Local energies of the spin-(½, 1) compass two-leg ladder with single-ion anisotropy

Each cell n ∈ ℤ has spins aₙ and bₙ of lengths ½ and 1 (ħ = 1), and

H = Σₙ [aˣₙaˣₙ₊₁ + bˣₙbˣₙ₊₁ + 1.5 aᶻₙbᶻₙ + (bᶻₙ)²].

Bound the ground-state energy per cell, e, by Barta's inequality with Jastrow functions.

Bounds are rounded outwards (lower ones down, upper ones and ⟨H⟩ up), but values after ≈ are rounded to the nearest. Gaps come from the printed bounds.

Turning a₁, b₁, a₃, b₃, … by π about z leaves no positive off-diagonal element. The ground state is then nonnegative, so for any ψ > 0, e is an average of the local energy Hψ/ψ per cell over configurations, and at least its minimum. For spins of length s and z component m, put ψ = φ Π √binomial(2s, s + m). A step from m to m ± 1 then contributes s ∓ m in place of a square root. A pattern lists the sites in the order a₁, b₁, a₂, … and repeats. In patterns, +, 0 and − are m = 1, 0 and −1.

For φ = 1 the local energy is 0.5 on ↑+, −1.25 on ↑0, −1 on ↑−, −0.375 on ↑+↑0 and −1.125 on ↑0↑−, and a search of all patterns finds nothing lower than −1.25.

For φ = Πₙ u^((bᶻₙ)²), lowering aᶻₙ and lowering aᶻₙ₊₁ multiplies φ by 1; lowering aᶻₙ and raising aᶻₙ₊₁, by 1; lowering bᶻₙ and lowering bᶻₙ₊₁, by u^(−2bᶻₙ − 2bᶻₙ₊₁ + 2); lowering bᶻₙ and raising bᶻₙ₊₁, by u^(−2bᶻₙ + 2bᶻₙ₊₁ + 2) (with the values before the move).

pattern | local energy | at u = 15/16
↑+ | 1.5 − u⁻² | 0.3622
↑0 | −0.25 − u² | −1.1289
↑− | −u⁻² | −1.1378
↑+↑0 | −0.375 | −0.3750
↑0↑− | −1.125 | −1.1250

Each piece of the local energy depends on at most three consecutive spins, so a configuration is a path through overlapping words, and the lowest is a cycle. The table shows a few, including the lowest from a search of them all, the pattern ↑−, so e ≥ −256/225 ≈ −1.1378.

For φ = Πₙ u^(2 aᶻₙbᶻₙ) v^((bᶻₙ)²), lowering aᶻₙ and lowering aᶻₙ₊₁ multiplies φ by u^(−2bᶻₙ − 2bᶻₙ₊₁); lowering aᶻₙ and raising aᶻₙ₊₁, by u^(−2bᶻₙ + 2bᶻₙ₊₁); lowering bᶻₙ and lowering bᶻₙ₊₁, by u^(−2aᶻₙ − 2aᶻₙ₊₁) v^(−2bᶻₙ − 2bᶻₙ₊₁ + 2); lowering bᶻₙ and raising bᶻₙ₊₁, by u^(−2aᶻₙ + 2aᶻₙ₊₁) v^(−2bᶻₙ + 2bᶻₙ₊₁ + 2).

pattern | local energy | at u = 5/6, v = 9/11
↑+ | 1.75 − 0.25u⁻⁴ − u⁻²v⁻² | −0.9195
↑0 | −0.25 − 0.25(u⁻²v² + u²v²) − 0.5v² | −0.94192
↑− | 0.25 − u²v⁻² − 0.25u⁴ | −0.9079
↑+↑0 | 0.375 − 0.75u⁻² | −0.7050

With words of four spins, the search finds no cycle below the pattern ↑0, so e ≥ −0.9420.

A matrix-product state of bond dimension 16 gives e ≤ −0.8744. Each row below optimizes one factor for every product of z components of its type and of even degree. Distances count places in the order above. The factors printed above were simplified, so a row of the same type can do better. A gap is the distance to −0.8744 as a fraction of that bound's depth below the infinite-temperature energy of 2/3.

products | factors | e ≥ | gap | some lowest patterns | ⟨H⟩ in ψ | time
one site | 1 | −1.133 | 17% | ↓+, ↓0 | −0.777 | 0.01 s
pairs, distance ≤ 1 | 3 | −0.932 | 3.7% | ↓+, ↓0, ↓− | −0.8712 | 0.01 s
pairs, distance ≤ 2 | 5 | −0.932 | 3.7% | ↑+, ↓+, ↓0 | −0.8712 | 0.02 s
pairs, distance ≤ 3 | 7 | −0.932 | 3.7% | ↑+, ↓+, ↓0 | −0.8712 | 0.06 s
pairs, distance ≤ 4 | 9 | −0.932 | 3.7% | ↑+, ↓+, ↓0 | −0.8712 | 0.5 s
degree ≤ 4, distance ≤ 2 | 9 | −0.898 | 1.5% | ↑+, ↓0, ↓− | −0.87350 | 0.06 s
degree ≤ 4, distance ≤ 3 | 19 | −0.8819 | 0.49% | ↓0, ↑0↓+, ↑0↓0 | −0.87433 | 0.2 s

So local energies and that state give −0.8819 ≤ e ≤ −0.8744. The lower bound comes from the optimized factors of the row “degree ≤ 4, distance ≤ 3”, by a separate certificate that is not printed. For comparison, locally translation-invariant density matrices on six spins give e ≥ −0.8809 (0.3 s). Altogether, with those density matrices, −0.8809 ≤ e ≤ −0.8744.